Casimir inequalities for a spin-½ Heisenberg strip with three sites, one square and two pentagons per cell

Each cell n ∈ ℤ has spins aₙ, bₙ and cₙ of length ½ (ħ = 1), and

H = Σₙ [2 (aₙ·bₙ + bₙ·cₙ₊₁ + cₙ·bₙ₊₁) + 4 aₙ·aₙ₊₁ + bₙ·cₙ].

Bound the ground-state energy per cell, e, in exact rationals by adding angular momenta.

Bounds and percentage ranges are rounded outwards (lower ends down, upper ends up). The gap and percentages come from the printed bounds.

Averaged over n, let x = ⟨aₙ·bₙ⟩, y = ⟨aₙ·aₙ₊₁⟩, z = ⟨bₙ·cₙ⟩ and u = ⟨bₙ·cₙ₊₁ + cₙ·bₙ₊₁⟩/2, so that e = 2x + 4y + z + 4u. A block here is two groups of spins, with one coupling inside each and one between them. The pairs in a group of total length A add up to [A(A + 1) − Σs(s + 1)]/2, and groups of lengths A ≥ B have a scalar product in [−B(A + 1), AB]. A block's lowest level, averaged over its images under the lattice's symmetries, is a linear inequality on the means, and a linear program combines these.

Single bonds give x ≥ −3/4, y ≥ −3/4, z ≥ −3/4 and u ≥ −3/4, so e ≥ −3/2 − 3 − 3/4 − 3 = −33/4 = −8.25.

Blocks of three spins:
- a₁·(b₁ + a₂) ≥ −½×(1 + 1), so x + y ≥ −1 (the last optimum had −3/2).
- b₁·(a₁ + c₁) ≥ −½×(1 + 1), so x + z ≥ −1 (was −3/2).
- a₂·(a₁ + a₃) ≥ −½×(1 + 1), so y ≥ −1/2 (was −3/4).
- c₂·(b₁ + b₃) ≥ −½×(1 + 1), so u ≥ −1/2 (was −3/4).
Then e = (x + y) + (x + z) + 3y + 4u ≥ −1 − 1 − 3/2 − 2 = −11/2 = −5.5. An optimal point is x = −1/2, y = −1/2, z = −1/2, u = −1/2.

Blocks of four spins:
- a₂·(a₁ + b₂ + a₃) ≥ −½×(3/2 + 1), so x + 2y ≥ −5/4 (was −3/2).
- c₂·(b₁ + b₂ + b₃) ≥ −½×(3/2 + 1), so z + 2u ≥ −5/4 (was −3/2).
Then e = 2(x + 2y) + (z + 2u) + 2u ≥ −5/2 − 5/4 − 1 = −19/4 = −4.75. An optimal point is x = −1/4, y = −1/2, z = −1/4, u = −1/2. Such blocks of five or six gain nothing in x, y, z and u alone.

Bring in the uncoupled p = ⟨aₙ·cₙ₊₁ + cₙ·aₙ₊₁⟩/2, q = ⟨aₙ·cₙ⟩, r = ⟨cₙ·cₙ₊₁⟩ and t = ⟨cₙ·cₙ₊₂⟩, which must cancel in the end:
- With c₁ + a₂ + c₂ + c₃ of length 0, 1 or 2, 4 b₂·(c₁ + a₂ + c₂ + c₃) + c₁·a₂ + c₁·c₂ + c₁·c₃ + a₂·c₂ + a₂·c₃ + c₂·c₃ is at least 0 − 3/2 = −3/2, −4 − 1/2 = −9/2 or −6 + 3/2 = −9/2, so 4x + 4z + 8u + 2p + q + 2r + t ≥ −9/2.
- With c₁ + a₂ + c₃ of length ½ or 3/2, 3 b₂·(c₁ + a₂ + c₃) + c₁·a₂ + c₁·c₃ + a₂·c₃ is at least −9/4 − 3/4 = −3 or −15/4 + 3/4 = −3, so 3x + 6u + 2p + t ≥ −3.
- With a₁ + a₂ of length 0 or 1, −2 c₁·(a₁ + a₂) + a₁·a₂ is at least 0 − 3/4 = −3/4 or −1 + 1/4 = −3/4, so y − 2p − 2q ≥ −3/4.
- With a₂ + c₂ of length 0 or 1, −2 c₁·(a₂ + c₂) + a₂·c₂ is at least 0 − 3/4 = −3/4 or −1 + 1/4 = −3/4, so −2p + q − 2r ≥ −3/4.
- c₁·c₃ ≤ ½×½, so t ≤ 1/4.
Then e = (1/4)(x + 2y) + (1/4)(4x + 4z + 8u + 2p + q + 2r + t) + (1/4)(3x + 6u + 2p + t) + (13/4)y + (1/4)(y − 2p − 2q) + (1/2)u + (1/4)(−2p + q − 2r) − (1/2)t ≥ −5/16 − 9/8 − 3/4 − 13/8 − 3/16 − 1/4 − 3/16 − 1/8 = −73/16 = −4.5625. An optimal point is x = −1/4, y = −1/2, z = −1/16, u = −1/2, p = 1/4, q = −1/8, r = 1/16, t = 1/4.

All two-group blocks of up to six among nine consecutive spins (ordered a₁, b₁, c₁, a₂, …), with 18 unknowns, give e ≥ −4.5053 from 15 inequalities, a separate certificate that is not printed. The uncoupled p, q, r and t were picked with hindsight, by trying subsets of the means in this program's certificate.

From above, take products of blocks in which two groups at full length are coupled to their least total spin. The projection theorem gives the moments, and a bond between blocks has their product. Periods of 1, 2 and 3 cells were searched.
- Single spins, repeated every two cells: point a₁, c₁, c₂ up and b₁, a₂, b₂ down. Then x = (−1/4 + 1/4)/2 = 0, y = −1/4, z = −1/4 and u = −1/4, so e ≤ −9/4 = −2.25.
- Pairs, repeated every two cells: couple a₁ with a₂ to a singlet, so that ⟨a₁·a₂⟩ = −3/4; likewise c₁ with b₂; likewise c₂ with b₃. Then x = 0, y = (−3/4 + 0)/2 = −3/8, z = 0 and u = (−2×3/4 + 2×0)/4 = −3/8, so e ≤ −3.
- Up to five spins: nothing lower was found.

Numerically, weighted clusters of 13 spins certify e ≥ −4.123 (1 s for the best cluster tried), and a matrix-product state of bond dimension 32 certifies e ≤ −3.807 (1 s). The gap between the rational bounds −4.5053 (from all two-group blocks) and −3 is 1.51, about 40% of |e| ≈ 3.807. By the numerical bounds, the rational lower bound's own error is 25 to 47% of that gap.

The matrix-product state has x = −0.1404, y = −0.4232, z = −0.1901, u = −0.4108, p = 0.0698, q = −0.0518, r = 0.1438 and t = 0.1811 (uncertified). Its excess over −73/16, which includes its own error, is the sum of each inequality's slack times its multiplier:

inequality | slack | multiplier | product
x + 2y ≥ −5/4 | 0.2632 | 1/4 | 0.0658
4x + 4z + 8u + 2p + q + 2r + t ≥ −9/2 | 0.4481 | 1/4 | 0.1120
3x + 6u + 2p + t ≥ −3 | 0.4347 | 1/4 | 0.1087
y ≥ −1/2 | 0.0768 | 13/4 | 0.2496
y − 2p − 2q ≥ −3/4 | 0.2908 | 1/4 | 0.0727
u ≥ −1/2 | 0.0892 | 1/2 | 0.0446
−2p + q − 2r ≥ −3/4 | 0.2710 | 1/4 | 0.0678
t ≤ 1/4 | 0.0689 | 1/2 | 0.0345

These products, from the rounded means, add up to 0.7557.

With coupling J on the x and u bonds, e = Jx + 4y + z + 2Ju. Keep to coupled pairs. Other blocks then matter too:
- b₂·(c₁ + a₂ + c₃) ≥ −½×(3/2 + 1), so x + 2u ≥ −5/4.

J | optimal x, y, z, u | e ≥
0 to 1 | −1/4, −1/2, −3/4, −1/4 | −11/4 − (3/4)J
1 to 16 | −1/4, −1/2, −1/4, −1/2 | −9/4 − (5/4)J